A particle in a nonomino

A B · ·
C D E F
G H I ·

A to I are unit squares. Bound the lowest eigenvalue λ of the continuum −∇² in the lettered region, with ψ = 0 on its walls. Is the five-point finite-difference eigenvalue a bound here?

Bounds are rounded outwards (lower ones down, upper ones up). Gaps and percentages come from the printed bounds.

Enlarging the region lowers λ, so the enclosing 4×3 box gives λ ≥ π²(1/16 + 1/9) ≥ 1.713. Rounding it into a disc of the same area 9 also lowers it (Faber–Krahn), so λ ≥ 2.4048²π/9 ≥ 2.018. Along a wall-to-wall chord of length ℓ, the kinetic energy is at least π²/ℓ² per unit probability. Summed over the axis-parallel chords through a point, 1/ℓ² is 1/16 + 1/9 = 25/144 in C and D; 1/9 + 1/9 = 2/9 in G and H; 1/16 + 1/4 = 5/16 in E; 1/9 + 1/4 = 13/36 in A, B and I; 1/16 + 1 = 17/16 in F. So λ ≥ 25π²/144 ≥ 1.713.

The inscribed 2×3 rectangle ABCDGH gives λ ≤ 13π²/36 ≤ 3.565. A better trial state mixes the normalized ground states of three rectangles, each extended by zero: u₁ on ABCDGH (2×3, level 3.565), u₂ on CDEGHI (3×2, level 3.565) and u₃ on CDEF (4×1, level 10.49). Where they overlap, (∫uᵢuⱼ, ∫∇uᵢ·∇uⱼ) is (0.656, 1.44) for u₁u₂; (0.429, 0.737) for u₁u₃; (0.534, 1.65) for u₂u₃. These are rounded to the safe side, and ψ = 10u₁ + 10u₂ + u₃ has ∫ψ² ≥ 351.46 and ∫|∇ψ|² ≤ 1059.23, so λ ≤ 3.014.

Hersch's method gives each shared edge its own number p, and adds p∫ψ² over that edge to the energy on one side and −p∫ψ² on the other, which changes nothing in total. Each square then separates into intervals with these Robin coefficients at their ends (∞ at walls), and λ is at least the lowest square's level. The table gives each interval's two coefficients and its ground state, with rounded constants and coordinates measured within the square, and adds up the exact levels, each rounded down.

square | x ends: ground state | y ends: ground state | level ≥
A | (∞, −0.4): sin(1.26x) | (−0.65, ∞): sin(0.990(1−y)) | 1.598 + 0.979 = 2.577
B | (0.4, ∞): sin(1.79(1−x)) | (−1.2, ∞): sinh(0.790(1−y)) | 3.206 − 0.625 = 2.581
C | (∞, −0.43): sin(1.24x) | (0.51, 0.65): cos(1.03y − 0.46) | 1.527 + 1.052 = 2.579
D | (0.43, 1.07): cos(1.13x − 0.37) | (0.4, 1.2): cos(1.14y − 0.34) | 1.266 + 1.310 = 2.576
E | (−1.07, 2.72): sinh(0.910(1−x) + 0.35) | (0.52, ∞): sin(1.85(1−y)) | −0.829 + 3.405 = 2.576
F | (−2.72, ∞): sinh(2.70(1−x)) | (∞, ∞): sin(πy) | −7.265 + 9.869 = 2.604
G | (∞, −0.54): sin(1.12x) | (∞, −0.51): sin(1.15y) | 1.259 + 1.333 = 2.592
H | (0.54, 0.53): cos(0.990x − 0.50) | (∞, −0.4): sin(1.26y) | 0.981 + 1.598 = 2.579
I | (−0.53, ∞): sin(1.13(1−x)) | (∞, −0.52): sin(1.14y) | 1.284 + 1.309 = 2.593

Hence λ ≥ 2.576, set by D and E. Subdividing tightens this. Each row below uses the optimal p on its grid for the lower bound, and Rayleigh–Ritz with piecewise biquadratic functions for the upper one. Graded parts grow as 1:3:5:… from both ends.

parts per side | numbers p | functions | lower | upper | gap/upper | time
1 | 11 | 23 | 2.580 | 2.729 | 5.5% | 8 ms
2 equal | 58 | 117 | 2.632 | 2.709 | 2.8% | 20 ms
4 equal | 260 | 521 | 2.666 | 2.703 | 1.4% | 30 ms
8 equal | 1096 | 2193 | 2.684 | 2.700 | 0.59% | 0.2 s
8 graded | 1096 | 2193 | 2.6903 | 2.6986 | 0.31% | 0.1 s
16 graded | 4496 | 8993 | 2.6959 | 2.6983 | 0.089% | 0.5 s

The certificate's 2.576 closes 82% of the gap between Faber–Krahn's 2.018 and the upper bound 2.6983.

On a box, the five-point Laplacian always underestimates λ. On this region it gives, in floating point:

spacing | inner points | eigenvalue | verdict
1/2 | 23 | 2.7158 | too high
1/3 | 61 | 2.7222 | too high
1/4 | 117 | 2.7196 | too high
1/6 | 283 | 2.7139 | too high
1/8 | 521 | 2.7101 | too high
1/12 | 1213 | 2.7059 | too high
1/16 | 2193 | 2.7038 | too high
1/24 | 5017 | 2.7016 | too high

So it is not a lower bound here.